A static Holstein distortion of the Kondo lattice model on the two-leg ladder at n = 1

Spin-½ electrons move on an infinite one-dimensional lattice with sites A and B in each cell. Each site i also has a localized spin ½, labelled i′. Each cell's bonds, with the far end's cell offset in brackets, are of two types:
  α (legs): A–A(1), B–B(1), with t = 1
  β (rungs): A–B, with t = 0.5
Each site has three bonds.

  H = −Σ_bonds t T_ij + Σ_sites J_K S_i·S_i′,

with q_i = n_i − 1, T_ij = Σ_σ (c†_iσ c_jσ + h.c.) and S_i the spin at i. Here J_K = 1. There is n = 1 electron per site, and e is the ground-state energy per site. A static distortion adds u n_i to H on A, and subtracts it on B, at an elastic cost Ku² per site, with |u| ≤ 4. For which K does the minimum of Φ = e(u) + Ku² provably lie at u ≠ 0, and where?

Bounds on e, Φ and |u| are rounded outwards (lower ones down, upper ones up), and the limits on K down. Gaps come from the printed numbers.

Lower bounds come from Anderson's argument. In a symmetry-averaged state equivalent terms have equal means, so one cell of H − μ Σ q_i has the same mean as any cluster operator h with the same total coefficient for each type of term. That mean is at least the lowest level of h over all particle numbers, or the sum of these if several clusters share h. All sites are equivalent. At u ≠ 0 only the symmetries that keep the distortion count, so some types split. The coefficients are optimized on the sites A0 B0 A1 (I) and B0 B1 B2 (II), and then on A0 B0 A1 B1 A2, there with T_ij and S_i·S_j allowed on further pairs, in 8 s a point. Sites are named by position, so B1 is site B of cell 1. Upper bounds are from matrix-product states of bond dimension up to 56. The gap between the two is given relative to the energy 0.670 that the undistorted trial state gains over uncorrelated sites, filled at random so as to minimize just the on-site terms. At u = 0 these have energy −0.750.

At u = 0, with sites numbered from 1 as listed, the coefficients on three sites round to
  h on I = −0.5 T_13 − 0.5 T_12 + 0.8 S_1·S_1′.
  h on II = −1.5(T_12 + T_23)/2 + 1.2 S_2·S_2′.
With 0, 1, 2, … electrons the lowest levels are about 0.00, −1.07, −1.471, −1.471, −1.471, −1.07, 0.00 on I; 0.00, −1.60, −2.207, −2.207, −2.207, −1.60, 0.00 on II. The proved minima give e ≥ [−1.4714 − 2.2070]/2 ≥ −1.840.

At u = 2, the coefficients on three sites, at μ = 0.04, round to
  h on I = −T_13 − 0.5 T_12 + 0.73 S_1·S_1′ + 0.27 S_3·S_3′ + 0.22 S_2·S_2′ + 1.27 q_1 + 0.69 q_3 − 0.3 q_2.
  h on II = −(T_12 + T_23)/2 + 0.42(S_1·S_1′ + S_3·S_3′)/2 + 0.36 S_2·S_2′ − 0.82(q_1 + q_3)/2 − 0.92 q_2.
The levels are about −1.66, −2.38, −2.824, −2.825, −2.57, −0.81, 1.66 on I; 1.74, 0.13, −1.11, −1.64, −1.955, −1.955, −1.74 on II. The proved minima give e ≥ [−2.8247 − 1.9546]/2 ≥ −2.390.

The table's other lower bounds, including all those on 5 sites, come from separate certificates that are not shown. Unless stated otherwise, what follows uses the better lower bound in each row.
u | lower bound, 3 sites | lower bound, 5 sites | upper bound | gap
0 | −1.840 | −1.587 | −1.420 | 25%
0.25 | −1.906 | −1.805 | – | –
0.5 | −1.927 | −1.806 | −1.441 | 54%
1 | −2.022 | −1.846 | −1.541 | 46%
1.5 | −2.181 | −1.994 | −1.777 | 32%
2 | −2.390 | −2.230 | −2.115 | 17%
2.5 | −2.702 | −2.557 | −2.552 | 0.75%
3 | −3.099 | −3.043 | −3.042 | 0.15%
4 | −4.049 | −4.032 | – | –

The lattice distorts if some trial state has Φ below the lower bound at u = 0:
  u = 0.5: −1.441 is too high
  u = 1: −1.541 is too high
  u = 1.5: (−1.587 + 1.777)/1.5² proves it for K < 0.084
  u = 2: (−1.587 + 2.115)/2² proves it for K < 0.132
  u = 2.5: (−1.587 + 2.552)/2.5² proves it for K < 0.154
  u = 3: (−1.587 + 3.042)/3² proves it for K < 0.161
So u ≠ 0 for every K < 0.161. The bound from three sites would reach K < 0.133. If the trial energy at u = 0 were exact, the limit would be 0.181.

A symmetry reverses u, and e is concave in u since H is linear in it. So between grid points e lies above the chords of the lower bounds. At K = 0.13 the best trial state has Φ ≤ −3.042 + 0.13 × 3² ≤ −1.872.
range of u | slope of the chord | Φ is at least | verdict
0 to 0.25 | −0.872 | −1.797 | excluded
0.25 to 0.5 | −0.004 | −1.797 | excluded
0.5 to 1 | −0.08 | −1.774 | excluded
1 to 1.5 | −0.296 | −1.719 | excluded
1.5 to 2 | −0.472 | −1.715 | excluded
2 to 2.5 | −0.654 | −1.745 | excluded
2.5 to 3 | −0.972 | −1.873 | possible
3 to 4 | −0.989 | −1.958 | possible
Solving for the crossings, and rounding outwards, leaves 2.99 ≤ |u| ≤ 4.

At K = 0.089, u = 3 gives Φ ≤ −2.241, which leaves 2.99 ≤ |u| ≤ 4. At K = 0.3, u = 0 gives Φ ≤ −1.420, which leaves |u| ≤ 1.32. At K = 0.8, u = 0 gives Φ ≤ −1.420, which leaves |u| ≤ 0.71.